One electron on the bare nuclei of C₂H₄S₂ (SMILES S/C=C/S)

The 8 nuclei of C₂H₄S₂ are fixed by this idealized Z-matrix, in bohr and degrees:
S1
C2 S1 3.25
C3 C2 2.55 S1 122
S4 C3 3.25 C2 122 S1 180
H5 S1 2.55 C2 98 C3 180
H6 C2 2.05 S1 118 H5 0
H7 C3 2.05 C2 121 S1 0
H8 S4 2.55 C3 98 C2 180
One nonrelativistic electron in ℝ³ has H = −½Δ − Σ Zᵢ/rᵢ in atomic units. We enclose the deepest levels of this ion, C₂H₄S₂⁴⁷⁺.

Bounds are rounded outwards (lower ones down, upper ones up). Percentages come from the printed numbers.

Near a nucleus Z, the other 7 attract by Φ + U₁ + U₂ + …, where the multipole Uₗ has the angular mean square (Mₗrˡ)²/(2l+1), so M₁ is the field. Its 1s level should be near e = −Z²/2 − Φ. Distances are shown rounded, but all sums use them unrounded.
S1: Φ = 6/3.25 + 6/5.08 + 16/8.14 + 1/2.55 + 1/4.58 + 1/5.42 + 1/9.45 ≈ 5.892, so e ≈ −133.892. The fields, 0.57 from C2, 0.24 from S4, 0.23 from C3, 0.15 from H5 and 3 more, combine to M₁ = 1.07; M₂ = 0.233 and M₃ = 0.072.
S4: Φ = 16/8.14 + 6/5.08 + 6/3.25 + 1/9.45 + 1/5.39 + 1/4.56 + 1/2.55 ≈ 5.894, so e ≈ −133.894. The fields, 0.57 from C3, 0.24 from S1, 0.23 from C2, 0.15 from H8 and 3 more, combine to M₁ = 1.07; M₂ = 0.233 and M₃ = 0.072.

Cutting space into disjoint balls and their exterior, with Neumann conditions, lowers every level. For a nucleus alone in a ball of radius d, the slopes of hydrogen's regular s and p solutions at Zd give floors, in units of Z²: S (d = 1) has its first two levels above −0.501×256 and −0.126×256; C (d = 0.7) has no level under −0.522×36; H (d = 0.6) has no level under −2.557. In S1's ball the others attract by at most Σ Z/(distance − 1) ≈ 6/2.25 + 6/4.08 + 16/7.14 + 1/1.55 + 1/3.58 + 1/4.42 + 1/8.45, which rounds up to 7.7. The exterior's potential is harmonic, so it is lowest on some ball's surface. For each ball, here are that attraction, the floors under its first two levels, and the floor under the potential on its surface.
ball | others | first | second | surface
S1, S4 | 7.7 | −136.0 | −40.0 | −23.7
C2, C3 | 14.7 | −33.5 | – | −23.3
H6 (the worst H) | 13.9 | −16.5 | – | −15.6
So at most 2 levels lie under ρ = −40, set by S1's second level, and the ground energy is at least −136, against −1152 for the united atom. The balls tried give no ρ a full hartree above the 1s levels of C, so those aren't enclosed.

With that count, Temple's lower bound lies about σ²/(−40 − e) under the energy of a trial function with variance σ². A plain 1s has σ² ≈ M₁²/Z² + 9M₂²/2Z⁴ + 45M₃²/Z⁶. The factor 1 + Σ Uₗ(1/(lZ²) + r/((l+1)Z)), over l ≤ L, cancels those multipoles and gains about 9M₁²/4Z⁴ + 15M₂²/2Z⁶ + 525M₃²/8Z⁸.
S1: σ² ≈ 1.07²/256 + 0.233²/14564 + 0.072²/372827 ≈ 0.0045, and with every remainder bounded it is at most 0.0045, costing 0.0045/93.9 = 4.8×10⁻⁵. Polarizing gains 3.9×10⁻⁵ + 2.4×10⁻⁸ + 7.9×10⁻¹¹, and leaves σ² ≤ 4.0×10⁻⁶, 2.7×10⁻⁸, 1.2×10⁻⁸ for L = 1, 2, 3.
S4: σ² ≈ 1.07²/256 + 0.233²/14564 + 0.072²/372827 ≈ 0.0045, and with every remainder bounded it is at most 0.0045, costing 0.0045/93.9 = 4.8×10⁻⁵. Polarizing gains 3.9×10⁻⁵ + 2.4×10⁻⁸ + 7.9×10⁻¹¹, and leaves σ² ≤ 4.0×10⁻⁶, 2.7×10⁻⁸, 1.2×10⁻⁸ for L = 1, 2, 3.

Lehmann's method treats the 2 functions together: if (H−λ)(H−ρ) is negative on the span of m of them, m levels lie between λ and ρ. Terms between sites are bounded by Cauchy–Schwarz. This and Ritz's upper bounds take 0.2 s of interval arithmetic. The table has each level's enclosure without polarization, its widths before rounding as L grows, and the best enclosure.
level | near | L=0 | widths at L=1, 2, 3 | best | width/Φ
1 | S4 | [−133.893841, −133.893792] | 4×10⁻⁸, 3×10⁻¹⁰, 1×10⁻¹⁰ | [−133.893831923, −133.893831921] | 3×10⁻⁸%
2 | S1 | [−133.891611, −133.891563] | 4×10⁻⁸, 3×10⁻¹⁰, 1×10⁻¹⁰ | [−133.891602084, −133.891602083] | 2×10⁻⁸%

Only the rounding of the Z-matrix makes Φ differ within {S1, S4}, which symmetry would make equivalent. To more digits S4's e is in [−133.8937929, −133.8937928], so level 1 lies between 3.90×10⁻⁵ and 3.92×10⁻⁵ below it. The balls' −136 was 1.6% too low.